Two strictly correlated electrons in a power-law cloud

In continuous three-dimensional space, two electrons have a density ρ ∝ (1 + r²/4)⁻⁵. Pairs at distance d repel with w = 1/d. V is the least mean repulsion of any plan, a joint distribution of the two positions with density ρ.

Bounds on the repulsion are rounded outwards (lower ones down, upper ones up). Gaps come from the printed numbers.

The distance is at most r₁ + r₂, with equality on opposite sides of the centre. Its mean is therefore at most ∫rρ ≈ 2.716, and as w is falling and convex, V ≥ w(∫rρ) ≥ 0.368. Placing the second electron at −r₁ gives V ≤ ∫ρ/(4r) ≤ 0.510. Convexity also makes it best to match small radii with large ones, since swapping partners brings two distances closer together whenever one pair has both larger radii. With N(r) the mean number within r, the optimal plan has N(r₁) = t and N(r₂) = 2 − t, for t uniform in (0, 1). The two radii meet at r = 1.22.

To bound its energy, cut t into K equal slices. Since w is convex, a pair's mean repulsion in a slice is at least w at its mean distance (Jensen), and at most the chord of w there, drawn across all distances that the positions' ranges allow (w at the least, if they are unbounded). For K = 5, with the chords from unrounded radii:
t | inner radius | outer radius | mean distance | repulsion ≥ | ≤
0 to 0.2 | 0 to 0.571 | 2.30 to ∞ | 0.4165 + 2.952 | 0.296 | 0.436
0.2 to 0.4 | 0.571 to 0.759 | 1.86 to 2.30 | 0.669 + 2.05 | 0.367 | 0.372
0.4 to 0.6 | 0.759 to 0.917 | 1.59 to 1.86 | 0.839 + 1.72 | 0.390 | 0.394
0.6 to 0.8 | 0.917 to 1.07 | 1.39 to 1.59 | 0.992 + 1.49 | 0.402 | 0.406
0.8 to 1 | 1.07 to 1.22 | 1.22 to 1.39 | 1.14 + 1.31 | 0.408 | 0.411

Averaging over the slices, with the last upper bound standing for V in gap/V:
K | V ≥ | V ≤ | gap/V | time
1 | 0.368 | 0.819 | 120% | <0.01 s
2 | 0.370 | 0.500 | 35% | <0.01 s
5 | 0.3726 | 0.4038 | 8.3% | <0.01 s
20 | 0.3743 | 0.3785 | 1.1% | 0.03 s
100 | 0.37466 | 0.37514 | 0.13% | 0.1 s
500 | 0.374703 | 0.374767 | 0.017% | 0.6 s

The dual certificate is the Kantorovich potential u, with u′(r) = w′(r + f), where f is the partner's radius, and u(∞) = 0. Then u(r₁) + u(r₂) − w(d) is greatest on the plan, where it equals 0.684, so V = ∫ρu − 0.684. Uncertified values:
r | N(r) | f | w(r + f) | u(r) | u(f)
0.2 | 0.011 | 4.28 | 0.223 | 0.679 | 0.229
0.34 | 0.049 | 3.19 | 0.283 | 0.670 | 0.298
0.51 | 0.149 | 2.477 | 0.335 | 0.653 | 0.366
0.67 | 0.298 | 2.05 | 0.368 | 0.634 | 0.419
0.8 | 0.450 | 1.785 | 0.387 | 0.615 | 0.456
0.92 | 0.604 | 1.589 | 0.399 | 0.596 | 0.486
1 | 0.711 | 1.477 | 0.404 | 0.584 | 0.504
1.1 | 0.843 | 1.35 | 0.408 | 0.567 | 0.525
1.3 | 1.095 | 1.147 | 0.409 | 0.534 | 0.559
1.5 | 1.312 | 0.983 | 0.403 | 0.501 | 0.586
1.9 | 1.624 | 0.739 | 0.379 | 0.439 | 0.624
2.5 | 1.856 | 0.503 | 0.333 | 0.363 | 0.654